Effective mass along ∇z from the ground state's density, in a tetragonal lattice with space group P4/nmm

In the infinite continuum, H = −∇² + (∇²√ρ)/√ρ has ground state √ρ, where

ρ = 1 + 0.4 C₁ + 0.15 C₂
C₁ = cos z
C₂ = sin x sin 2z + sin y sin 2z

The coordinates are the phases of the reciprocal basis vectors, in which ∇² = ∂x² + ∂y² + 0.25∂z². For small k along ∇z the lowest band is φ|k|². Bound φ = m/m*, which is also a mean-field condensate's superfluid fraction at this density.

Bounds are rounded outwards (lower ones down, upper ones up). Percentages come from the printed numbers.

For periodic u, the state √ρ exp(iκ(z + u)) has energy κ²J, where J = ⟨ρ|∇(z + u)|²⟩ is a mean over the cell. The best u is exact to order κ², so φ = min J/0.25. Subdividing the cell proves 0.39 ≤ ρ ≤ 1.61, so φ ≥ 0.39. By Cauchy–Schwarz, any conserved current also gives a lower bound. A uniform one gives φ ≥ 1/⟨1/ρ⟩ ≥ 0.89, and straight streamlines (Leggett) the mean of each line's harmonic mean, φ ≥ 0.90. At fixed z, ρ averages to 1 + 0.4 cos z, so the best u(z) gives the harmonic mean of that, φ ≤ 0.917.

Any u has a residual r = ∇·ρ∇(z + u), and correcting it would lower J by exactly ⟨r (−∇·ρ∇)⁻¹ r⟩. Replacing ρ there by its extremes puts the minimum between J − R/0.39 and J − R/1.61, where R = ⟨r (−∇²)⁻¹ r⟩. These eight waves are needed, with −∇²f = tf:

wave | t | mean square
f₁ = sin z | 0.25 | 1/2
f₂ = sin x cos 2z + sin y cos 2z | 2 | 1/2
f₃ = sin 2z | 1 | 1/2
f₄ = sin x cos z + sin y cos z | 1.25 | 1/2
f₅ = sin x cos 3z + sin y cos 3z | 3.25 | 1/2
f₆ = sin 4z | 4 | 1/2
f₇ = sin x sin y sin 4z | 6 | 1/8
f₈ = cos 2x sin 4z + cos 2y sin 4z | 8 | 1/2

∇z·∇C₁ = −0.25 f₁ and ∇z·∇C₂ = 0.5 f₂. So u = 0 has r = −0.1 f₁ + 0.075 f₂ and R = 0.1²×(1/2)/0.25 + 0.075²×(1/2)/2 ≈ 0.02141, giving 0.780 ≤ φ ≤ 0.947, which gains nothing from below. Next vary u in f₁ and f₂.

−∇·(C₁∇f₁) = (1/4) f₃
−∇·(C₂∇f₁) = −(1/8) f₄ − (3/8) f₅
−∇·(C₁∇f₂) = (3/4) f₄ + (5/4) f₅
−∇·(C₂∇f₂) = f₆ + 3 f₇ − f₈

With coefficients c₁ and c₂, J = 0.25 + 0.1 c₁ − 0.075 c₂ + 0.125 c₁² + c₂². Near its minimum, u = −0.4 f₁ + 0.04 f₂ has J ≈ 0.22860 and
r = −0.005 f₂ + 0.04 f₃ − 0.0195 f₄ − 0.0425 f₅ − 0.006 f₆ − 0.018 f₇ + 0.006 f₈.
Then R ≈ 0.00125 (its largest parts being 64% from f₃, 22% from f₅ and 12% from f₄), so 0.9015 ≤ φ ≤ 0.9113. The best u has the symmetry of ∇z·∇ρ, and all such waves up to a cutoff give:

symmetrized waves in u | J/0.25 ≤ | φ ≥ | φ ≤ | width/(1 − φ) | time
5 with t ≤ 2 | 0.9104 | 0.9069 | 0.9096 | 3.0% | 1 ms
12 with t ≤ 4.25 | 0.90904 | 0.90855 | 0.90893 | 0.42% | 0.8 ms
29 with t ≤ 9 | 0.908819 | 0.908794 | 0.908813 | 0.021% | 1 ms
65 with t ≤ 17.25 | 0.90880679 | 0.90880631 | 0.90880667 | 0.00039% | 2 ms

So 1.10034403 ≤ m*/m ≤ 1.10034448. Second order in ρ − 1 gives 1 − 0.02141/0.25, which is provably too high, by about 6.1% of 1 − φ. Along ∇x, φ lies in [0.9969, 0.9970], so that direction is lighter.

Changing the modulation gives:

ρ | second order | certified φ
1 + 0.2 C₁ + 0.075 C₂ | 0.9786 | [0.9782, 0.9783]
1 + 0.15 C₂ | 0.9944 | [0.9943, 0.9944]
1 + 0.4 C₁ | 0.9200 | [0.9165, 0.9166]